Proving the ground-state spin of a ligand-centred triangle of three spin-1 ions, with an extra electron as the hopping varies

The cluster has eight orbitals and 11 electrons, with model parameters in eV:
- ions A, B and C: orbitals d₁ and d₂ at ε = −4.4; U = 4, J = 0.8
- ligand L: orbitals x and y at ε = −8; U = 4, J = 0.8
Each atom has Σ εᵢnᵢ + U Σ nᵢ↑nᵢ↓, plus Kanamori's (U − 5J/2)nᵢnⱼ − 2J Sᵢ·Sⱼ + J(c†ᵢ↑c†ᵢ↓cⱼ↓cⱼ↑ + h.c.) for each pair of its orbitals. The hopping −t Σσ (c†ᵢσ cⱼσ + h.c.) has t = 1.2 for A(d₁)–L(x); t = −0.6 for B(d₁)–L(x) and C(d₁)–L(x); t = 1.04 for B(d₁)–L(y); t = −1.04 for C(d₁)–L(y).

Let H(λ) be this Hamiltonian with every hopping multiplied by λ. E(S) is the finite model's lowest energy with 11 electrons and total spin S. Which spin is lowest at each point of 0.6 ≤ λ ≤ 2.4?

Lower bounds are rounded down, intervals where the spin is proved are rounded inwards, and those that contain a crossing outwards. Percentages come from the printed intervals.

Values on a grid prove nothing in between, but each E is a minimum of functions linear in λ, and so is concave. It therefore lies above the chord through any two lower bounds, between their points, and below the straight line ⟨H(λ)⟩ of any one trial state, whose slope is that state's hopping energy per unit λ. The lower bounds below come from verified Cholesky factorizations (the numbers of multiplets are 1008 for S = 1/2, 504 for S = 3/2 and 56 for S = 5/2; 4.7 s in all), and the lines from the lowest state at each point, rounded upwards.

λ | E(1/2) ≥ | line above E(1/2) | E(3/2) ≥ | line above E(3/2) | E(5/2) ≥ | line above E(5/2)
0.6 | −36.1960 | −35.102 − 1.8231λ | −36.2042 | −35.15 − 1.7568λ | −36.2487 | −35.1309 − 1.8628λ
0.8 | −36.6022 | −34.8213 − 2.226λ | −36.6006 | −34.8115 − 2.2362λ | −36.6504 | −34.9417 − 2.1357λ
1 | −37.0820 | −34.5196 − 2.5623λ | −37.0851 | −34.4845 − 2.6005λ | −37.0971 | −34.7772 − 2.3198λ
1.1 | −37.3458 | −34.3646 − 2.71λ | −37.3534 | −34.3133 − 2.7636λ | −37.3327 | −34.7038 − 2.3897λ
1.2 | −37.6237 | −34.2084 − 2.8459λ | −37.6374 | −34.1416 − 2.913λ | −37.5747 | −34.636 − 2.4488λ
1.34 | −38.0343 | −33.9917 − 3.0168λ | −38.0585 | −33.9067 − 3.0983λ | −37.9224 | −34.5494 − 2.5171λ
1.5 | −38.5309 | −33.7504 − 3.1869λ | −38.5689 | −33.6541 − 3.2764λ | −38.3304 | −34.4609 − 2.5795λ
1.6 | −38.8599 | −31.8387 − 4.3882λ | −38.9014 | −33.5074 − 3.3712λ | −38.5900 | −34.4107 − 2.612λ
1.64 | −39.0362 | −31.7783 − 4.4255λ | −39.0370 | −33.4512 − 3.4058λ | −38.6947 | −34.3916 − 2.6237λ
2.4 | −42.6148 | −30.7634 − 4.938λ | −41.8088 | −32.6222 − 3.8276λ | −40.7508 | −34.1113 − 2.7664λ

The lines above E(5/2) from λ = 0.8 and 1 meet at λ ≈ 0.89354, at a height of −36.8500. The nearest rival chord, under E(3/2), is at −36.8272 there and clears both ends too, so S = 5/2 on that whole interval. Between λ = 1 and 1.1, the chord under E(3/2) minus the line −34.7772 − 2.3198λ above E(5/2) goes from 0.0119 to −0.02442, which gives S = 5/2 from 1 up to 1.032. Between λ = 1.1 and 1, the chord under E(5/2) minus the line −34.3133 − 2.7636λ above E(3/2) goes from 0.02056 to −0.0202, which gives S = 3/2 from 1.1 down to 1.050. The points were chosen one at a time, each near the middle of a long stretch that was still open. Using every interval's chords and the lines from its two ends, they decide this much:

point added | proved | share of the range left open
0.6 and 2.4 | S = 5/2 on (0.6, 0.63); S = 1/2 on (1.96, 2.4) | 74%
1 | S = 5/2 on (0.6, 0.73) and (0.9, 1); S = 1/2 on (1.89, 2.4) | 59%
1.5 | S = 5/2 on (0.6, 0.73) and (0.9, 1.01); S = 3/2 on (1.41, 1.52); S = 1/2 on (1.8, 2.4) | 47%
1.2 | S = 5/2 on (0.6, 0.73) and (0.9, 1.02); S = 3/2 on (1.14, 1.32) and (1.36, 1.52); S = 1/2 on (1.8, 2.4) | 34%
1.6 | S = 5/2 on (0.6, 0.73) and (0.9, 1.02); S = 3/2 on (1.14, 1.32) and (1.36, 1.63); S = 1/2 on (1.66, 2.4) | 20%
0.8 | S = 5/2 on (0.6, 1.02); S = 3/2 on (1.14, 1.32) and (1.36, 1.63); S = 1/2 on (1.66, 2.4) | 11%
1.1 | S = 5/2 on (0.6, 1.032); S = 3/2 on (1.05, 1.321) and (1.351, 1.631); S = 1/2 on (1.656, 2.4) | 4.1%
1.34 | S = 5/2 on (0.6, 1.032); S = 3/2 on (1.05, 1.631); S = 1/2 on (1.656, 2.4) | 2.4%
1.64 | S = 5/2 on (0.6, 1.032); S = 3/2 on (1.05, 1.64); S = 1/2 on (1.642, 2.4) | 1.1%

The sextet and the quartet cross somewhere in 1.032 ≤ λ ≤ 1.050. At λ = 1 their lines' slopes are −2.3198 and −2.6005, so raising λ favours the quartet. The quartet and the doublet cross somewhere in 1.640 ≤ λ ≤ 1.642. At λ = 1.64 their lines' slopes are −3.4058 and −4.4255, so raising λ favours the doublet.